⁸⁴Se in the f5/2–p3/2–p1/2–g9/2 shell model with a Gaussian force, spin 2

⁸⁴Se is modelled as six protons outside an inert ⁷⁸Ni core, in the finite basis of the orbits 0f5/2, 1p3/2, 1p1/2 and 0g9/2 at ε = 0, 1.1, 2.5 and 4 MeV. They interact only through the force v exp(−r₁₂²/(0.8 b)²), for oscillator orbitals of length b, with v = −32 MeV in spin singlets and 16 MeV in triplets. Bound E, the lowest of the 561 levels with spin I = 2 and either parity.

Bounds are rounded outwards (lower ones down, upper ones up). Gaps come from the printed numbers, and each set of other percentages is rounded to sum to 100%, counting any unlisted rest.

Some diagonal elements of the interaction V, in MeV:
f5/2–f5/2, J = 0, 2, 4: −0.78, −0.17, −0.02
f5/2–p3/2, J = 1…4: 0.40, 0.10, 0.10, −0.36
f5/2–p1/2, J = 2, 3: −0.30, 0.17
p3/2–p3/2, J = 0, 2: −1.16, −0.17
p3/2–p1/2, J = 1, 2: 0.29, −0.64
p1/2–p1/2, J = 0: −0.43
Between J = 0 pairs in f5/2, p3/2, p1/2, g9/2, V ≈ [−0.78, −0.50, −0.29, −1.40; −0.50, −1.16, −1.03, −0.56; −0.29, −1.03, −0.43, −0.47; −1.40, −0.56, −0.47, −1.01].

Average over all determinants of (f5/2)⁶. Pair counts times means of the unrounded V are 15·(−0.121) for f5/2–f5/2. With Σε = 0, this centroid, taken without regard to spin, is −1.82.

H is the sum over 15 pairs of V + (ε₁ + ε₂)/5, whose lowest eigenvalues are at least −2.373 (J = 0⁺), −0.879 (J = 2⁺), −0.606 (J = 0⁺) and −0.305 (J = 4⁺). So E ≥ 15·(−2.373) ≥ −35.60. By Yang's bound one pair state holds at most 6·18/(2·22) = 27/11 pairs, so filling the multiplets gives E ≥ (27/11)·(−2.373) + (135/11)·(−0.879) + (3/11)·(−0.606) ≥ −16.78.

Minimizing ⟨H⟩ over two-body density matrices that obey necessary conditions gives a lower bound. Coupled to good angular momentum, the matrix has 65 entries, with ⟨I²⟩ = 6 (which fixes the spin only on average). D, Q and G require ⟨O†O⟩ ≥ 0 for O = aa, a†a† and a†a, and T1 and T2 require ⟨O†O + OO†⟩ ≥ 0 for a†a†a† and a†a†a, in blocks labelled by the rank and parity of O. Where a row's optimum clearly violates a block not yet imposed, one is named.
conditions | blocks, largest size | E ≥ | gap | violated eigenvalue | time
D | 13, 6 | −24.82 | 787% | G(1⁺): −2.0 | 30 ms
DQ | 26, 6 | −24.82 | 787% | G(1⁺): −2.0 | 40 ms
DG | 29, 9 | −2.81 | 63% | Q(0⁺): −0.050 | 70 ms
DQG | 42, 9 | −2.79 | 62% | T2(3/2⁻): −0.076 | 90 ms
+T1 | 63, 16 | −2.77 | 61% | T2(3/2⁻): −0.031 | 0.2 s
+T2 | 88, 50 | −2.59 | 55% | – | 1 s
From above, diagonalization in the better parity sector (2,846 states, 0.3 s) gives −0.91. So −2.59 ≤ E ≤ −0.91 MeV, with the lower bound from the +T2 row, whose own certificate isn't printed. Gaps to that upper bound are shares of 3.04 MeV, the depth of V's lowest eigenvalue.

In the trial state, the DQG certificate's squares make up its gap of 1.88 MeV (G 88%, D 6%, Q 6%). Of its 16 G blocks, these matter most. Listed, from unrounded values, are the lowest eigenvalue at the DQ optimum, the MeV lost if the block is dropped, its squares' value in the trial state, and the main transitions in its leading square.
block | eigenvalue | loss | value | transitions
(1⁺) | −1.98 | 4.7 | 0.40 | 32% p3/2→p3/2, 21% p1/2→p3/2, 19% f5/2→f5/2
(2⁻) | −0.63 | 0.45 | 0.06 | 97% g9/2→f5/2
(3⁺) | −1.98 | 0.33 | 0.77 | 79% g9/2→g9/2, 15% f5/2→f5/2, 5% p3/2→f5/2
(3⁻) | −0.41 | 0.054 | 0.07 | 68% g9/2→f5/2, 28% g9/2→p3/2
(2⁺) | −1.76 | 0.040 | 0.21 | 41% p1/2→p3/2, 35% p1/2→f5/2, 9% p3/2→p1/2
(4⁻) | −0.41 | 0.032 | 0.12 | 36% g9/2→p1/2, 33% g9/2→p3/2, 15% g9/2→f5/2
(5⁻) | −0.41 | 0.0091 | 0.01 | 90% g9/2→f5/2, 4% g9/2→p1/2

The orbits' occupations (uncertified), and the number of pairs in the fullest J = 0 state:
optimum | f5/2 | p3/2 | p1/2 | g9/2 | pairs
DQ | 2.03 | 1.98 | 0.79 | 1.20 | 10.93
DQG | 5.06 | 0.64 | 0.10 | 0.20 | 1.35
+T1 | 5.09 | 0.61 | 0.08 | 0.22 | 1.37
+T2 | 5.12 | 0.59 | 0.08 | 0.21 | 1.37
diagonalization | 4.07 | 1.64 | 0.19 | 0.10 | 0.76

The lowest level of each of these spins, with the same H, has these two lower bounds and upper bound:
I | DQG | +T2 | E ≤
0 | −2.94 | −2.78 | −2.75
2 | −2.79 | −2.59 | −0.91
4 | −2.39 | −2.03 | −1.11
6 | −1.70 | −1.13 | 0.11
8 | −0.71 | 0.11 | 2.78
10 | 0.62 | 1.71 | 2.67
Above the I = 0 level, I = 4 lies at 0.72 to 1.67, I = 2 lies at 0.16 to 1.87 and I = 6 lies at 1.62 to 2.89 MeV, and I = 8 and 10 lie above it too. A mixture of the I = 0 and 10 trial states has the same ⟨I²⟩ as I = 2 and an energy of at most −2.45, so no further positivity condition could lift that spin's bound above that energy.